Effective mass along ∇x from the ground state's density, in a body-centred cubic lattice with space group Im3̄m

In the infinite continuum, H = −∇² + (∇²√ρ)/√ρ has ground state √ρ, where

ρ = 1 + 0.3 C₁ + 0.1 C₂
C₁ = cos(x + y) + cos(x − y) + cyclic
C₂ = cos(2x + 2y) + cos(2x − 2y) + cyclic

For small k along ∇x the lowest band is φ|k|². Bound φ = m/m*, which is also a mean-field condensate's superfluid fraction at this density. “+ cyclic” adds the two images, under x → y → z → x, of all the terms before it in its sum.

Bounds are rounded outwards (lower ones down, upper ones up). Percentages come from the printed numbers.

For periodic u, the state √ρ exp(iκ(x + u)) has energy κ²J, where J = ⟨ρ|∇(x + u)|²⟩ is a mean over the cell. The best u is exact to order κ², so φ = min J. Subdivision and a term-by-term estimate prove 0.19 ≤ ρ ≤ 3.4, so φ ≥ 0.19. By Cauchy–Schwarz, any conserved current also gives a lower bound. A uniform one gives φ ≥ 1/⟨1/ρ⟩ ≥ 0.74, and straight streamlines (Leggett) the mean of each line's harmonic mean, φ ≥ 0.81. At fixed x, ρ averages to 1, so no u(x) improves on φ ≤ 1.

Any u has a residual r = ∇·ρ∇(x + u), and correcting it would lower J by exactly ⟨r (−∇·ρ∇)⁻¹ r⟩. Replacing ρ there by its extremes puts the minimum between J − R/0.19 and J − R/3.4, where R = ⟨r (−∇²)⁻¹ r⟩. These 15 waves are needed, with −∇²f = tf:

wave | t | mean square
f₁ = sin x cos y + sin x cos z | 2 | 1/2
f₂ = sin 2x cos 2y + sin 2x cos 2z | 8 | 1/2
f₃ = sin 2x | 4 | 1/2
f₄ = sin 2x cos y cos z | 6 | 1/8
f₅ = sin x cos 2y cos z + sin x cos y cos 2z | 6 | 1/4
f₆ = sin 3x cos y + sin 3x cos z | 10 | 1/2
f₇ = sin x cos 3y + sin x cos 3z | 10 | 1/2
f₈ = sin 3x cos 2y cos z + sin 3x cos y cos 2z | 14 | 1/4
f₉ = sin 2x cos 3y cos z + sin 2x cos y cos 3z | 14 | 1/4
f₁₀ = sin x cos 3y cos 2z + sin x cos 2y cos 3z | 14 | 1/4
f₁₁ = sin 4x | 16 | 1/2
f₁₂ = sin 3x cos 3y + sin 3x cos 3z | 18 | 1/2
f₁₃ = sin 4x cos 2y cos 2z | 24 | 1/8
f₁₄ = sin 2x cos 4y cos 2z + sin 2x cos 2y cos 4z | 24 | 1/4
f₁₅ = sin 4x cos 4y + sin 4x cos 4z | 32 | 1/2

∇x·∇C₁ = −2 f₁ and ∇x·∇C₂ = −4 f₂. So u = 0 has r = −0.6 f₁ − 0.4 f₂ and R = 0.6²×(1/2)/2 + 0.4²×(1/2)/8 ≈ 0.1000, giving 0.473 ≤ φ ≤ 0.971, which gains nothing from below. Next vary u in f₁ and f₂.

−∇·(C₁∇f₁) = f₁ + 2 f₂ + 2 f₃ + 6 f₄ + 3 f₅
−∇·(C₂∇f₁) = f₁ + f₆ − f₇ + 4 f₈ + 4 f₁₀ + 3 f₁₂
−∇·(C₁∇f₂) = 2 f₁ + 12 f₄ + 6 f₅ + 4 f₆ + 4 f₇ + 10 f₈ + 10 f₉ + 6 f₁₂
−∇·(C₂∇f₂) = 4 f₂ + 8 f₁₁ + 24 f₁₃ + 12 f₁₄ + 8 f₁₅

With coefficients c₁ and c₂, J = 1 + 0.6 c₁ + 0.4 c₂ + 1.2 c₁² + 0.6 c₁c₂ + 4.2 c₂². Near its minimum, u = −0.24 f₁ − 0.03 f₂ has J ≈ 0.9212 and
r = −0.006 f₁ − 0.004 f₂ + 0.144 f₃ + 0.54 f₄ + 0.27 f₅ + 0.06 f₆ + 0.012 f₇ + 0.186 f₈ + 0.09 f₉ + 0.096 f₁₀ + 0.024 f₁₁ + 0.126 f₁₂ + 0.072 f₁₃ + 0.036 f₁₄ + 0.024 f₁₅.
Then R ≈ 0.0133 (its largest parts being 46% from f₄, 23% from f₅ and 19% from f₃), so 0.851 ≤ φ ≤ 0.918. The best u has the symmetry of ∇x·∇ρ, and all such waves up to a cutoff give:

symmetrized waves in u | J ≤ | φ ≥ | φ ≤ | width/(1 − φ) | time
5 with t ≤ 8 | 0.9109 | 0.9005 | 0.9103 | 11% | 1 ms
11 with t ≤ 14 | 0.9095 | 0.9057 | 0.9093 | 3.9% | 1 ms
26 with t ≤ 26 | 0.90851 | 0.90789 | 0.90847 | 0.63% | 1 ms
59 with t ≤ 50 | 0.908371 | 0.908308 | 0.908368 | 0.065% | 2 ms
137 with t ≤ 90 | 0.9083529 | 0.9083501 | 0.9083527 | 0.0028% | 3 ms

So 1.1008939 ≤ m*/m ≤ 1.1008972. Second order in ρ − 1 gives 1 − 0.1000, which is provably too low, by about 9.1% of 1 − φ.

Changing the modulation gives:

ρ | second order | certified φ
1 + 0.15 C₁ + 0.05 C₂ | 0.9750 | [0.9770, 0.9771]
1 + 0.1 C₂ | 0.9900 | [0.9903, 0.9904]
1 + 0.3 C₁ | 0.9100 | [0.9113, 0.9114]